Grand potential of free fermions on the kagome lattice with two types of bond at T = 1

The infinite kagome lattice has sites A, B and C in each cell (r₁,r₂). With a bare letter meaning cell 0, the bonds of type 1 are the translates of A–B, A–C and B–C; those of type 2 are the translates of A–B(−1,0), A–C(0,−1) and B–C(1,−1). Spinless fermions hop with the one-particle matrix h, whose elements are −3 on type 1 and −1 on type 2, with site energies 1 on A and −1 on B, C measured from the chemical potential. With Boltzmann's constant 1, bound W = −1/6 − T ln 2 − Ω, where Ω is the grand potential per site.

Bounds are rounded outwards (lower ones down, upper ones up), and the gaps between them come from the printed numbers.

Over h's eigenvalues ε, Ω = ⟨ε⟩/2 − T⟨ln 2cosh(ε/2T)⟩. So W is the mean of g(x) = ln cosh((1/2)√x) over the spectrum of x = h². As a sum of T ln(1 + x/ν²) over Matsubara frequencies ν, g has derivatives of alternating sign. The largest absolute row sum of h is 9, so x ≤ 81.

Summing the squares in a row of hᵏ gives the diagonal of h²ᵏ.
At A, h²: 2×3² + 3×1² = 21; h⁴: 21² + 2×9² + 8×3² + 2×1² = 677; h⁶: 2×105² + 2×41² + 35² + 4×15² + 2×12² + 10×9² + 6×3² = 28689; h⁸: 677² + 2×549² + 2×192² + 2×189² + 2×180² + 4×165² + 2×90² + 2×78² + 2×72² + 2×63² + 2×30² + 2×24² + 2×18² + 2×15² + 16×9² = 1432021.
At B and C, h²: 2×3² + 3×1² = 21; h⁴: 21² + 15² + 9² + 9×3² + 1² = 829; h⁶: 111² + 105² + 97² + 43² + 41² + 2×21² + 6×15² + 2×12² + 6×9² + 6×3² = 39345.

For k = 0, 1, …, the moments mₖ = ⟨xᵏ⟩ begin 1, 21, 2335/3, 35793, 5522111/3, 101265201, 17493780643/3, 347073251637. The means of (81 − x)xᵏ begin 60, 2768/3, 27252, 3175588/3, 47831796, 7113663200/3.

A Gauss, Radau or Lobatto rule replaces the spectrum by a few weighted nodes with the same moments up to order K, fixing none, one or both ends of x's range as nodes. The others are the roots of a polynomial that is orthogonal under the weight which vanishes at those ends. The rule integrates a Hermite interpolant of g, whose remainder has one sign, so rules with a node at 0 give lower bounds and the others upper bounds.
K = 1: Lobatto gives (20/27) g(0) + (7/27) g(81), so W ≥ 0.986.
   Gauss gives g(21), so W ≤ 1.609.
K = 2: Radau gives 0.4334 g(0) + 0.5666 g(2335/63), so W ≥ 1.333.
   Radau gives 0.9143 g(692/45) + (253/2953) g(81) ≈ 1.1769 + 0.3262, so W ≤ 1.504.
K = 3: Lobatto gives 0.3551 g(0) + 0.6070 g(29.54) + 0.03792 g(81) ≈ 0 + 1.231 + 0.144, so W ≥ 1.375.
   Gauss, from the roots of 69x² − 3978x + 29833, gives 0.6960 g(8.862) + 0.3040 g(48.79) ≈ 0.5881 + 0.8513, so W ≤ 1.440.
K = 4: Radau, from the roots of 328163x² − 24290757x + 340969886, gives 0.253055 g(0) + 0.556157 g(18.824) + 0.190788 g(55.20) ≈ 0 + 0.8282 + 0.5766, so W ≥ 1.404.
   Radau, from the roots of 440891x² − 21581577x + 131624003, gives 0.6193 g(7.141) + 0.36376 g(41.809) + 0.01690 g(81) ≈ 0.4396 + 0.9245 + 0.0643, so W ≤ 1.429.

Gaps are relative to the last row's midpoint, W ≈ 1.42, and some odd K are skipped.
K | W ≥ | W ≤ | gap/W
5 | 1.4100 | 1.4199 | 0.70%
6 | 1.4137 | 1.4179 | 0.30%
7 | 1.4143 | 1.4161 | 0.13%
8 | 1.41500 | 1.41572 | 0.051%
10 | 1.41533 | 1.41547 | 0.0099%
12 | 1.415373 | 1.415401 | 0.0020%
14 | 1.4153840 | 1.4153888 | 0.00034%
16 | 1.41538618 | 1.41538716 | 6.9×10⁻⁵%
These rules and 20 exact moments took 0.2 s. The high-temperature series begins with about 2.625 − 4.054 + 12.43 − 48.51 ≈ −37.51, with growing terms. Over a range of T, K = 8 gives:
T | W ≥ | W ≤
4 | 0.602720 | 0.602721
2 | 1.009916 | 1.009920
1 | 1.41500 | 1.41572
1/2 | 1.6908 | 1.7006
1/4 | 1.838 | 1.867

Now reverse the hopping's sign on the A–C(0,−1) bonds.
At A, h²: 2×3² + 3×1² = 21; h⁴: 21² + 2×9² + 8×3² + 2×1² = 677; h⁶: 2×105² + 2×39² + 31² + 10×9² + 2×6² + 10×3² = 27025.
At B and C, h²: 2×3² + 3×1² = 21; h⁴: 21² + 15² + 9² + 8×3² + 2×1² = 821; h⁶: 111² + 105² + 93² + 41² + 39² + 2×15² + 12×9² + 2×6² + 6×3² = 36745.
The moments become 1, 21, 773, 33505, 1560501, 75465041, …, first differing at m₂. With the same K for both models, it takes K = 5 to prove that this raises Ω, by W ≤ 1.4072 against the old bound, W ≥ 1.4100.